A moment hierarchy for spins 5/2 on a deltoidal icositetrahedron

All 26 sites have spin s = 5/2. H = Σ J Sᵢ·Sⱼ over 48 bonds:
J = 1 on the path 1–2–…–19, the path 20–21–…–26, 1–18, 1–25, 2–17, 2–20, 3–8, 4–7, 4–17, 5–16, 6–11, 6–15, 7–10, 8–20, 9–21, 10–22, 12–15, 12–22, 13–23, 14–19, 14–26, 16–19, 18–26, 20–25, 21–24, 23–26
It has 1.7×10²⁰ states and 48 site symmetries. Enclose its ground-state energy E₀.

Bounds are rounded outwards (lower ones down, upper ones up). Gaps and percentages come from the printed bounds.

Luttinger–Tisza. As a matrix, J + diag(μ) ⪰ 0 for μ = 3 on {1,3,5,9,11,13,19,24} and 4 on {2,4,6,7,8,10,12,14…18,20,21,22,23,25,26}. Then H + ½Σ μSᵢ² is a sum of squares, and E₀ ≥ −½Σ μ s(s+1) = −½(8×3×8.75 + 18×4×8.75) ≥ −420.00. With s² instead, unentangled states have ⟨H⟩ ≥ −300.00.

Or split H into solvable pieces and their symmetry images, and add up the minima. S(A) sums the spins on the sites A:
  S₂·S(1,3,17,20) ≥ −(5/2)×(10 + 1) = −27.5 [12 images]
So E₀ ≥ −12×27.5 = −330. Luttinger–Tisza's optimum would make S₂·S(1,3,17,20) ≈ −35.0, below its minimum.

Matrix-product states of spin 5 keeping 10, 30, 100 and 300 multiplets (230 s) certify E₀ ≤ −305.47, −319.65, −321.63 and −322.08. From below, minimize ⟨H⟩ over moments that obey ⟨O†O⟩ ≥ 0 for O in a growing span of operators, and two commutator conditions that any ground state meets. Quadratics are Sᵢ·Sⱼ, Sᵢ×Sⱼ and the symmetric traceless tensors SᵢᵃSⱼᵇ (also with i = j). Gaps are relative to the best trial energy, −322.08:
  the identity and the 26 spins, which is Luttinger–Tisza with the best μ (17 moments, <0.1 s): E₀ ≥ −420.00, gap 30%
  + quadratics on the 48 bonds (156 moments, 0.2 s): E₀ ≥ −324.93, gap 0.88%
  + quadratics on 132 pairs within distance 2 (640 moments, 1 s): E₀ ≥ −323.18, gap 0.34%
  + quadratics on all 325 pairs (1333 moments, 12 s): E₀ ≥ −322.52, gap 0.14%
  + ⟨[H, Sᵢ·Sⱼ×Sₖ]⟩ = 0 (1333 moments, 12 s): no gain at this precision
  + ⟨[O†, [H, O]]⟩ ≥ 0 (1333 moments, 32 s): E₀ ≥ −322.49, gap 0.13%
  + Sᵢ(Sⱼ·Sₖ) and Sᵢ·Sⱼ×Sₖ on connected sites (4429 moments, 95 s): E₀ ≥ −322.23, gap 0.047%
So −12.394 ≤ E₀/26 ≤ −12.387. Entanglement gains at least −300 + 322.08 = 22.08, and the enclosure's width, 0.15, is 0.68% of that.

The quadratics gain 97.48 in reaching −322.52. That bound falls to −329.78 (7% of the gain lost) without Sᵢ·Sⱼ, falls to −386.82 (66% of the gain lost) without Sᵢ×Sⱼ and barely changes without the tensors.

Uncertified mean ⟨Sᵢ·Sⱼ⟩ in the last relaxation (trial state in brackets), for 216 of the 325 pairs:
  distance 1: −6.78 (−6.78) on 24 pairs like 1–2, −6.64 (−6.64) on 24 pairs like 2–17
  distance 2: 5.94 (5.95) on 12 pairs like 1–3, 6.06 (6.06) on 24 pairs like 1–17, 5.98 (5.99) on 24 pairs like 2–4, 5.81 (5.82) on 12 pairs like 2–16, 5.89 (5.90) on 12 pairs like 7–15
  distance 3: −5.83 (−5.84) on 48 pairs like 1–4
  distance 4: 5.75 (5.77) on 12 pairs like 1–5
  distance 5: −5.67 (−5.69) on 24 pairs like 1–6
The pieces' gap of 2.5% arises as the trial state's unrounded correlations give S₂·S(1,3,17,20) ≈ −26.84 against −27.5.

With ⟨H⟩ at most the trial energy, quadratics and commutators certify that in any ground state ⟨Sᵢ·Sⱼ⟩, averaged over the 24 pairs like 2–17, is in [−6.67, −6.61], below the unentangled limit −6.25. Likewise 29 ≤ S(S+1) ≤ 33.1, so the total spin is 5. As no loop is frustrated, Lieb–Mattis agrees.